Young-diagram inequalities for an SU(3) strip with three sites, one triangle and one square per cell

For each n ∈ ℤ, the sites aₙ, bₙ and cₙ have three states (colours), P swaps two sites, and

H = Σₙ [3 [P(aₙ, bₙ) + P(bₙ, cₙ) + P(aₙ, cₙ) + P(aₙ, bₙ₊₁) + P(bₙ, cₙ₊₁)] + 4 P(cₙ, aₙ₊₂)].

Bound the ground-state energy per cell, e, in exact rationals.

Bounds are rounded outwards (lower ones down, upper ones up), but values after ≈ are rounded to the nearest. The gap and percentages come from the printed bounds.

Averaged over n, let x = ⟨P(aₙ, bₙ) + P(bₙ, cₙ)⟩/2, y = ⟨P(aₙ, cₙ)⟩, z = ⟨P(aₙ, bₙ₊₁) + P(bₙ, cₙ₊₁)⟩/2 and u = ⟨P(cₙ, aₙ₊₂)⟩, so that e = 6x + 3y + 6z + 4u. A block here is two groups of sites, with one coupling inside each and one between them. The sum P(A) of all swaps in a group equals Σ(column − row) over the boxes of its Young diagram, which has at most three rows and is written by row lengths. The swaps across are P(A; B) = P(A ∪ B) − P(A) − P(B), and α⊗β → γ gives the diagrams of A, B and A ∪ B. A block's lowest level, averaged over its images under the lattice's symmetries, is a linear inequality on the means, and a linear program combines these.

Single bonds give x ≥ −1, y ≥ −1, z ≥ −1 and u ≥ −1, so e ≥ −6 − 3 − 6 − 4 = −19. Such blocks of three gain nothing in x, y, z and u alone.

Blocks of four sites:
- P(a₁, b₁, a₃; c₁) is least for [21]⊗[1] → [211], at −2 − 0 = −2, so x + y + u ≥ −2 (the last optimum had −3).
- P(a₁, c₂; b₁, b₂) is least for [11]⊗[2] → [211], at −2 + 1 − 1 = −2, tied with [2]⊗[11] → [211] and [2]⊗[2] → [22], so x + z ≥ −1 (was −2).
- P(b₁, a₂, a₄; c₂) is least for [21]⊗[1] → [211], at −2 − 0 = −2, so y + z + u ≥ −2 (was −3).
Then e = (3/2)(x + y + u) + (9/2)(x + z) + (3/2)(y + z + u) + u ≥ −3 − 9/2 − 3 − 1 = −23/2 = −11.5. An optimal point is x = −1/2, y = −1/2, z = −1/2, u = −1.

Blocks of five sites:
- P(b₁, a₂, b₂, a₄; c₂) is least for [22]⊗[1] → [221], at −2 − 0 = −2, tied with [31]⊗[1] → [311], so x + y + z + u ≥ −2 (was −5/2).
Then e = 3(x + y + z + u) + 3(x + z) + u ≥ −6 − 3 − 1 = −10. An optimal point is x = 0, y = 0, z = −1, u = −1. Such blocks of six gain nothing in x, y, z and u alone.

All two-group blocks of up to six among nine consecutive sites (ordered a₁, b₁, c₁, a₂, …), with 16 unknowns, stay at −10.

From above, take products of antisymmetrized blocks. A swap is −1 inside one, and between blocks its mean is the chance of equal colours. Periods of 1, 2, 3 and 4 cells were searched.
- Single sites, repeated every cell: give colour 1 to a₁, colour 2 to b₁ and colour 3 to c₁. Then x = 0, y = 0, z = 0 and u = 0, so e ≤ 0.
- Pairs, repeated every cell: antisymmetrize c₁a₃ in colours {1, 2}; give colour 3 to b₁. Then x = 0, y = 1/2, z = 0 and u = −1, so e ≤ −5/2 = −2.5.
- Up to three sites, repeated every cell: antisymmetrize a₁b₁c₁ in a singlet. Then x = −1, y = −1, z = 1/3 and u = 1/3, so e ≤ −17/3 ≈ −5.6667.

Numerically, weighted clusters of 9 sites certify e ≥ −9.686 (0.5 s for the best cluster tried), and a matrix-product state of bond dimension 32 certifies e ≤ −7.442 (7 s). The gap between the rational bounds −10 and −17/3 is 4.33, about 31% of the best upper bound's depth below the infinite-temperature energy of 19/3.

The matrix-product state has x = −0.824, y = −0.856, z = −0.001 and u = 0.018 (uncertified).

With coupling J on the u bonds, e = 6x + 3y + 6z + Ju. The inequalities above give:

J | optimal x, y, z, u | e ≥
0 to 3 | 0, −1, −1, 0 | −9
3 to 12 | 0, 0, −1, −1 | −6 − J